Bose–Hubbard model on the cross-linked ladder at filling 1/4

Each site of the infinite cross-linked ladder (two legs, with both diagonals in every square) holds any number of bosons, n = b†b. A site has 2 leg bonds, 1 rung bond and 2 diagonal bonds.
H = −Σ_leg K_ij − Σ_rung K_ij − Σ_diagonal K_ij + Σ u_i, with K_ij = b_i†b_j + h.c. and u = 15n(n − 1).
Bound e, the lowest energy per site at mean density ⟨n⟩ = 1/4.

Bounds and percentage ranges are rounded outwards (lower ends down, upper ends up). Gaps and other percentages come from the printed numbers.

Anderson's bound writes H as a sum of overlapping cluster Hamiltonians h, each at least its lowest level. A chemical potential handles the density: replacing u by v = u + 5n shifts e by 1.25. Each h conserves N = Σ n, so small N can be diagonalized (levels at or near the minimum are rounded down, to certified floors). For the tail of large N, h is bounded by a sum of one-site floors, since ±K_ij ≤ n_i + n_j.
A leg bond has h = −K₁₂ + 0.2(v₁ + v₂). On |1, 1⟩, |2, 0⟩ (symmetrized) it is [2, −2; −2, 8]. For N = 0…2 the lowest levels are 0, −0.0001, 1.394. For whole n the floor is 3n² − 3n ≥ 0 on each end, so h ≥ 0 for all N.
A rung bond has the same h as a leg bond.
A diagonal bond has the same h as a leg bond.
So e ≥ −1.25 − 0.0001 + 1/2 × (−0.0001) − 0.0001 ≥ −1.251.

For the star of bonds around a site, let h be 0.5u + 1.91n at the centre, plus the mean of 0.2u + 0.64n − K over its 2 leg neighbours, plus 0.1u + 0.32n − 0.5K for its rung neighbour, plus the mean of 0.2u + 0.64n − K over its 2 diagonal neighbours. For N = 0…6 the lowest levels are 0, −0.2569, −0.2576, −0.084, 0.254, 0.798, 2.234. For whole n the floor is 7.5n² − 8.09n ≥ 3n − 3.59 on the centre, 1.5n² − 1.68n ≥ 3n − 3.36 on each of 2 tips, 1.5n² − 1.68n ≥ 3n − 3.36 on one tip and 1.5n² − 1.68n ≥ 3n − 3.36 on each of 2 tips, so h ≥ 3N − 20.39, which is at least 0.61 from N = 7 on. The stars add up to H with u replaced by u + 3.51n, so e ≥ −0.8775 − 0.2576 ≥ −1.136.

Trial states bound e from above. The best Gutzwiller product of one-site states that was found has probabilities P(0), P(1), … ≈ 0.752, 0.246, 0.002, <0.001, … with |⟨b⟩| = 0.46. From its unrounded amplitudes, on-site energy 0.057 and hopping −1.062 give e ≤ −1.005. Products of clusters of 2 sites, holding 1/2 of the diagonal bonds, give −1.010. Matrix-product states of bond dimension 2, 4, 8 and 12 give −1.062, −1.074, −1.076 and −1.076.

In the table, a cluster's bonds first have equal weights within a class, each with its share of its ends. Then each u, n and bond gets its own weight. The chemical potential is optimized for every entry. Sectors up to the listed N (lower for a row's smaller clusters) are certified one by one, on symmetric states, which hold the lowest level by Perron–Frobenius. A double star is a bond and every bond that touches it. A star's rim is the bonds among its tips. 'With all neighbours' adds every adjacent site, and all bonds among them. A 4-clique is four mutually bonded sites, and also counts as two triangles on one bond. Gaps from the reweighted bounds to −1.076 are relative to T = 1.11, the size of the hopping energy in the matrix-product state.
clusters | sites | N ≤ | states in the largest sector | e ≥ (equal) | e ≥ (reweighted) | gap | seconds
bonds | 2, 2, 2 | 24 | 13 | −1.251 | −1.251 | 16% | 0.2
triangles | 3 | 4 | 15 | −1.251 | −1.251 | 16% | 0.04
4-cliques | 4 | 5 | 14 | −1.251 | −1.251 | 16% | 0.03
two triangles on one bond | 4, 4, 4 | 5 | 34 | −1.251 | −1.251 | 16% | 0.2
stars | 6 | 7 | 308 | −1.139 | −1.135 | 5.3% | 0.2
stars with their rims | 6 | 7 | 208 | −1.133 | −1.132 | 5.0% | 0.1
double stars | 8, 6, 8 | 8 | 3235 | −1.131 | −1.125 | 4.4% | 1
triangles with all neighbours | 8 | 8 | 1635 | −1.134 | −1.124 | 4.3% | 0.2
bonds with all neighbours | 8, 6 | 8 | 1635 | −1.133 | −1.124 | 4.3% | 0.6
sections 5 sites long | 10 | 12 | 73766 | −1.108 | −1.100 | 2.2% | 29

Once averaged over the lattice's symmetries, a state has the same ⟨n⟩, ⟨u⟩ and ⟨K⟩ throughout each class, and reweighting exploits that. The optimum of the equally weighted sections 5 sites long has these uncertified averages:
part | averages | its best share of the class's u or K
α: 4 sites of degree 3 | ⟨n⟩ = 0.26, ⟨u⟩ = 0.028 | 0.13
β: 4 sites of degree 5 | ⟨n⟩ = 0.25, ⟨u⟩ = 0.034 | 0.51
γ: 2 sites of degree 5 | ⟨n⟩ = 0.24, ⟨u⟩ = 0.035 | 0.36
2 rung bonds α–α | ⟨K⟩ = 0.49 | 0.05
4 leg bonds α–β | ⟨K⟩ = 0.47 | 0.33
4 diagonal bonds α–β | ⟨K⟩ = 0.47 | 0.33
2 rung bonds β–β | ⟨K⟩ = 0.46 | 0.54
4 leg bonds β–γ | ⟨K⟩ = 0.43 | 0.67
4 diagonal bonds β–γ | ⟨K⟩ = 0.43 | 0.67
1 rung bond γ–γ | ⟨K⟩ = 0.44 | 0.41
After reweighting, ⟨u⟩ = 0.035 on sites, ⟨K⟩ = 0.46 on rung bonds, ⟨K⟩ = 0.45 on leg bonds and ⟨K⟩ = 0.45 on diagonal bonds. Leaving the weights of n, of u or of the bonds unoptimized gives −1.105, −1.103 or −1.107. With all weights free, also making equivalent sites agree on every P(n) up to n = 4 adds nothing visible. At the reweighted optimum (−1.100) the 10-site cluster has N = 2 and 3 with weights 0.50 and 0.50, and P(n) ≈ 0.751, 0.248, 0.001, <0.001, … on a site of degree 5, against 0.751, 0.248, 0.001, <0.001, … in the matrix-product state. Thus −1.100 ≤ e ≤ −1.076, and the Gutzwiller bound is too high by 6.3% to 8.6% of T.

With the hopping scaled by s, using reweighted triangles with all neighbours:
s | e ≥ | Gutzwiller e ≤ | its largest |⟨b⟩|
1/4 | −0.274 | −0.239 | 0.44
1/2 | −0.553 | −0.486 | 0.45
3/4 | −0.837 | −0.742 | 0.46
5/4 | −1.414 | −1.273 | 0.47
3/2 | −1.707 | −1.546 | 0.47
2 | −2.298 | −2.106 | 0.48
As e is concave in s, the true hopping energy at s = 1 is at least (−2.298 + 1.076)/1 = −1.222 and at most (−1.076 + 0.274)/0.75 < −1.069.